Proving Temple's hypothesis for ¹Ag, ³B₃u and ¹B₃u in Li₂H₂⁶⁺ (60° rhombus, R = 0.8 bohr)

Two electrons move in the continuum around fixed nuclei: Li(1), H(1), Li(2) and H(2) go round a rhombus of side R, whose angle at Li(1) is 60°, where R = 0.8. In atomic units Ĥ = h₁ + h₂ + 1/r₁₂, with h = −∇²/2 − 3/r_Li(1) − 1/r_H(1) − 3/r_Li(2) − 1/r_H(2). Energies omit the nuclear repulsion, 1/0.8 + 4·3/0.8 + 9/1.3856 ≈ 22.745. The point group is D2h, with Li(1) at (0.69, 0, 0), H(1) at (0, 0.40, 0), Li(2) at (−0.69, 0, 0) and H(2) at (0, −0.40, 0). In each of the sectors ¹Ag (totally symmetric), ³B₃u (transforming like x) and ¹B₃u, the levels are E₀ ≤ E₁ ≤ …, with each multiplet counted once. How much repulsion must a bound on E₁ keep for Temple's inequality to bound E₀?

Bounds are rounded outwards (lower ones and ρ down, upper ones up). Gaps and widths come from the printed numbers, and the gaps are rounded up.

For a normalized ψ of K symmetrized correlated Gaussians, λ = ⟨Ĥ⟩ is an upper bound and r = (Ĥ − λ)ψ is the residual. If λ < ρ ≤ E₁, then (Ĥ − E₀)(Ĥ − ρ) ≥ 0, which gives Temple's E₀ ≥ λ − ‖r‖²/(ρ − λ). Even with half its kinetic energy, h is certified to stay above −14.9. So with T the electrons' kinetic energy and any s > 0, Ĥ + c ≥ (T + s)/2 for c = 29.8 + s/2. Dividing the product by Ĥ + c discounts the residual's short wavelengths, and gives the weighted bound E₀ ≥ λ − μ(ρ + c)/(ρ − λ) for a certified μ ≥ 2⟨r|(T + s)⁻¹|r⟩. Both norms are rounded up far enough to cover the rounding of λ.

The states of h below −1.45 are counted by the eigenvalues above 1 of its Birman–Schwinger kernel. Expanding that in 2024 Sturmians, with a bound on the rest, shows that eigenvalue number 31 is at most 0.983, so there are only 30: 8×ag + 5×b₃u + 5×b₂u + 5×b₁u + 2×b₁g + 2×b₂g + 2×b₃g + au. Gaussian orbitals |i⟩ approximate those, and 2×ag + b₁g + b₂g + b₁u more, marked °, allow for correlation. Bounds on their residuals prove h ≥ Σ eᵢ|i⟩⟨i| − 1.45(1 − P), where P projects on all 35. These are the main ones used below, with their radius about the centre of charge, their mean inverse distance from each kind of centre (which shows where they sit) and their e:

orbital | √⟨r²⟩ | ⟨1/r_Li(1)⟩ | ⟨1/r_H(1)⟩ | e
1ag | 0.716 | 1.78 | 1.58 | −9.995
1b₃u | 0.846 | 2.05 | 1.22 | −8.634
2ag | 1.0 | 1.42 | 1.36 | −5.043
3ag | 1.6 | 0.81 | 0.80 | −4.024
2b₃u | 1.9 | 0.78 | 0.65 | −3.402
5ag | 2.3 | 0.62 | 0.60 | −2.455
5b₃u | 3.3 | 0.44 | 0.39 | −1.894
10ag° | 2.0 | 1.59 | 1.13 | −0.150

Without repulsion a configuration has its bare energy, the sum of its e. A state with an electron outside P is only known to lie above −9.995 − 1.45 = −11.445, a ceiling on every bound from these orbitals. Bazley's projection restores part of the repulsion: by Cauchy–Schwarz, 1/r₁₂ is at least the operator that is (Q r₁₂ Q)⁻¹ on a set Q of configurations and 0 elsewhere, so that replacement lowers every level. A bound is set either by an eigenvalue of the matrix inside Q or by something left outside. Q starts from the lowest two configurations. Each later step adds the lowest one outside if that holds the bound down, and otherwise the one that gains most at that step. The first few give a certificate: with their bare energies D on a diagonal and a rounded matrix M ≥ Q r₁₂ Q, completing squares in D + M⁻¹ − x leaves as many negative ones as there are eigenvalues below x. That is done with the exact M⁻¹ and shown rounded, without terms under 0.0005, and rounding M and x can leave it a little below the table's row for the same configurations. The conclusions use each table's last row, and not these short certificates. Each table also shows how far below λ the two bounds on E₀ fall with that ρ, rounded up.

¹Ag has 10·11/2 (ag⊗ag) + 5·6/2 (b₃u⊗b₃u) + 5·6/2 (b₂u⊗b₂u) + 6·7/2 (b₁u⊗b₁u) + 3·4/2 (b₁g⊗b₁g) + 3·4/2 (b₂g⊗b₂g) + 2·3/2 (b₃g⊗b₃g) + 1·2/2 (au⊗au) = 122 configurations. With K = 128 (44 s), λ = −18.656103, ‖r‖² = 0.561, s = 5, c = 32.3 and μ = 1.92×10⁻⁵.

added to Q | its bare energy | ρ set by | ρ | ρ − λ | Temple gap | weighted gap
nothing |  | (1b₃u)² | −17.268 | 1.388103 | 0.405 | 0.000208
(1ag)² | −9.995 − 9.995 = −19.990 | (1b₃u)² | −17.268 | 1.388103 | 0.405 | 0.000208
(1b₃u)² | −8.634 − 8.634 = −17.268 | Q's matrix | −16.185 | 2.471103 | 0.228 | 0.000126
1ag 2ag | −9.995 − 5.043 = −15.038 | Q's matrix | −16.147 | 2.509103 | 0.224 | 0.000124
(2ag)² | −5.043 − 5.043 = −10.086 | Q's matrix | −16.119 | 2.537103 | 0.222 | 0.000123
1b₃u 2b₃u | −8.634 − 3.402 = −12.036 | Q's matrix | −16.102 | 2.554103 | 0.220 | 0.000122
1ag 3ag | −9.995 − 4.024 = −14.019 | Q's matrix | −16.096 | 2.560103 | 0.220 | 0.000122
all 122 |  | Q's matrix | −16.029 | 2.627103 | 0.214 | 0.000119

Dropping the repulsion already gives ρ > λ. For the first three, with x = −16.149:

rows of M | rows of M⁻¹, to four decimals | diagonal of D + M⁻¹ − x
0.921  −0.300  0.135 | 1.1990  0.3225  −0.0561 | −2.6420
−0.300  1.061  −0.313 | 0.3225  1.1167  0.2815 | −0.0023
0.135  −0.313  1.087 | −0.0561  0.2815  1.0080 | 2.1190

The quadratic form is about −2.642(v₁ − 0.122v₂ + 0.021v₃)² + 2.120(v₃ + 0.130v₂)² + 0.0015v₂². Outside Q nothing is below 1ag 3ag at −14.019, so E₁ ≥ −16.149, against the table's −16.147.

³B₃u has 10·5 (ag⊗b₃u) + 5·3 (b₂u⊗b₁g) + 6·3 (b₁u⊗b₂g) + 2·1 (b₃g⊗au) = 85 configurations. With K = 128 (47 s), λ = −17.7672065, ‖r‖² = 0.654, s = 5, c = 32.3 and μ = 6.75×10⁻⁶.

added to Q | its bare energy | ρ set by | ρ | ρ − λ | Temple gap | weighted gap
nothing |  | 1b₃u 2ag | −13.677 | 4.0902065 | 0.160 | 0.0000308
1ag 1b₃u | −9.995 − 8.634 = −18.629 | 1b₃u 2ag | −13.677 | 4.0902065 | 0.160 | 0.0000308
1b₃u 2ag | −8.634 − 5.043 = −13.677 | 1ag 2b₃u | −13.397 | 4.3702065 | 0.150 | 0.0000292
1ag 2b₃u | −9.995 − 3.402 = −13.397 | Q's matrix | −12.922 | 4.8452065 | 0.135 | 0.0000270
1b₃u 5ag | −8.634 − 2.455 = −11.089 | Q's matrix | −12.906 | 4.8612065 | 0.135 | 0.0000270
2ag 2b₃u | −5.043 − 3.402 = −8.445 | Q's matrix | −12.894 | 4.8732065 | 0.135 | 0.0000269
1b₃u 10ag° | −8.634 − 0.150 = −8.784 | Q's matrix | −12.888 | 4.8792065 | 0.135 | 0.0000269
all 85 |  | Q's matrix | −12.865 | 4.9022065 | 0.134 | 0.0000268

Dropping the repulsion already gives ρ > λ. For the first three, with x = −12.923:

rows of M | rows of M⁻¹, to four decimals | diagonal of D + M⁻¹ − x
1.303  −0.287  −0.143 | 0.8095  0.1657  0.0503 | −4.8965
−0.287  1.362  0.132 | 0.1657  0.7732  −0.0420 | 0.0192
−0.143  0.132  1.868 | 0.0503  −0.0420  0.5421 | 0.0681

The quadratic form is about −4.897(v₁ − 0.034v₂ − 0.010v₃)² + 0.0687(v₃ − 0.586v₂)² + 0.0012v₂². Outside Q nothing is below 1b₃u 3ag at −12.658, so E₁ ≥ −12.923, against the table's −12.922.

¹B₃u has 10·5 (ag⊗b₃u) + 5·3 (b₂u⊗b₁g) + 6·3 (b₁u⊗b₂g) + 2·1 (b₃g⊗au) = 85 configurations. With K = 128 (46 s), λ = −16.8255406, ‖r‖² = 0.568, s = 5, c = 32.3 and μ = 1.38×10⁻⁵.

added to Q | its bare energy | ρ set by | ρ | ρ − λ | Temple gap | weighted gap
nothing |  | 1b₃u 2ag | −13.677 | 3.1485406 | 0.181 | 0.0000817
1ag 1b₃u | −9.995 − 8.634 = −18.629 | 1b₃u 2ag | −13.677 | 3.1485406 | 0.181 | 0.0000817
1b₃u 2ag | −8.634 − 5.043 = −13.677 | 1ag 2b₃u | −13.397 | 3.4285406 | 0.166 | 0.0000761
1ag 2b₃u | −9.995 − 3.402 = −13.397 | Q's matrix | −12.858 | 3.9675406 | 0.144 | 0.0000677
1b₃u 5ag | −8.634 − 2.455 = −11.089 | Q's matrix | −12.843 | 3.9825406 | 0.143 | 0.0000675
1ag 5b₃u | −9.995 − 1.894 = −11.889 | Q's matrix | −12.831 | 3.9945406 | 0.143 | 0.0000673
1b₃u 10ag° | −8.634 − 0.150 = −8.784 | Q's matrix | −12.826 | 3.9995406 | 0.143 | 0.0000672
all 85 |  | Q's matrix | −12.807 | 4.0185406 | 0.142 | 0.0000670

Dropping the repulsion already gives ρ > λ. For the first three, with x = −12.859:

rows of M | rows of M⁻¹, to four decimals | diagonal of D + M⁻¹ − x
0.704  −0.156  −0.161 | 1.4930  0.2125  0.1114 | −4.2770
−0.156  1.013  0.158 | 0.2125  1.0307  −0.0693 | 0.2127
−0.161  0.158  1.856 | 0.1114  −0.0693  0.5544 | 0.0164

The quadratic form is about −4.277(v₁ − 0.050v₂ − 0.026v₃)² + 0.223(v₂ − 0.286v₃)² + 0.0010v₃². Outside Q nothing is below 1b₃u 3ag at −12.658, so E₁ ≥ −12.859, against the table's −12.858.

Below, E₀ is enclosed by λ and the smallest gap. Separate Ritz calculations bound E₁ from above. The width of E₀'s enclosure is given relative to the ionization energy (the ion's ground energy, from a separate trial function, less this level's upper bound: −9.984 + 18.656 = 8.672 for ¹Ag, −9.984 + 17.767 = 7.783 for ³B₃u, −9.984 + 16.825 = 6.841 for ¹B₃u).

sector | leading configurations of E₀ → E₁ (uncertified) | E₀ | width | E₁ | E₁ − E₀
¹Ag | (1ag)² (96%) → (1b₃u)² (92%) | [−18.656222, −18.656103] | 0.0014% | [−16.029, −15.867] | [2.627, 2.790]
³B₃u | 1ag 1b₃u (over 99%) → 1ag 2b₃u (66%) | [−17.7672333, −17.7672065] | 0.00034% | [−12.865, −12.795] | [4.902, 4.973]
¹B₃u | 1ag 1b₃u (98%) → 1ag 2b₃u (91%) | [−16.8256076, −16.8255406] | 0.00098% | [−12.807, −12.732] | [4.018, 4.094]

The second Ritz value of ψ's Gaussians, −12.724 in ³B₃u and −12.661 in ¹B₃u, is above E₁ and would be a false ρ. The lowest triplet is ³B₃u, as the same methods give ³B₂u ≥ −14.639, ³B₁u ≥ −14.212, ³Ag ≥ −14.117 and at least −13.297 in every other sector.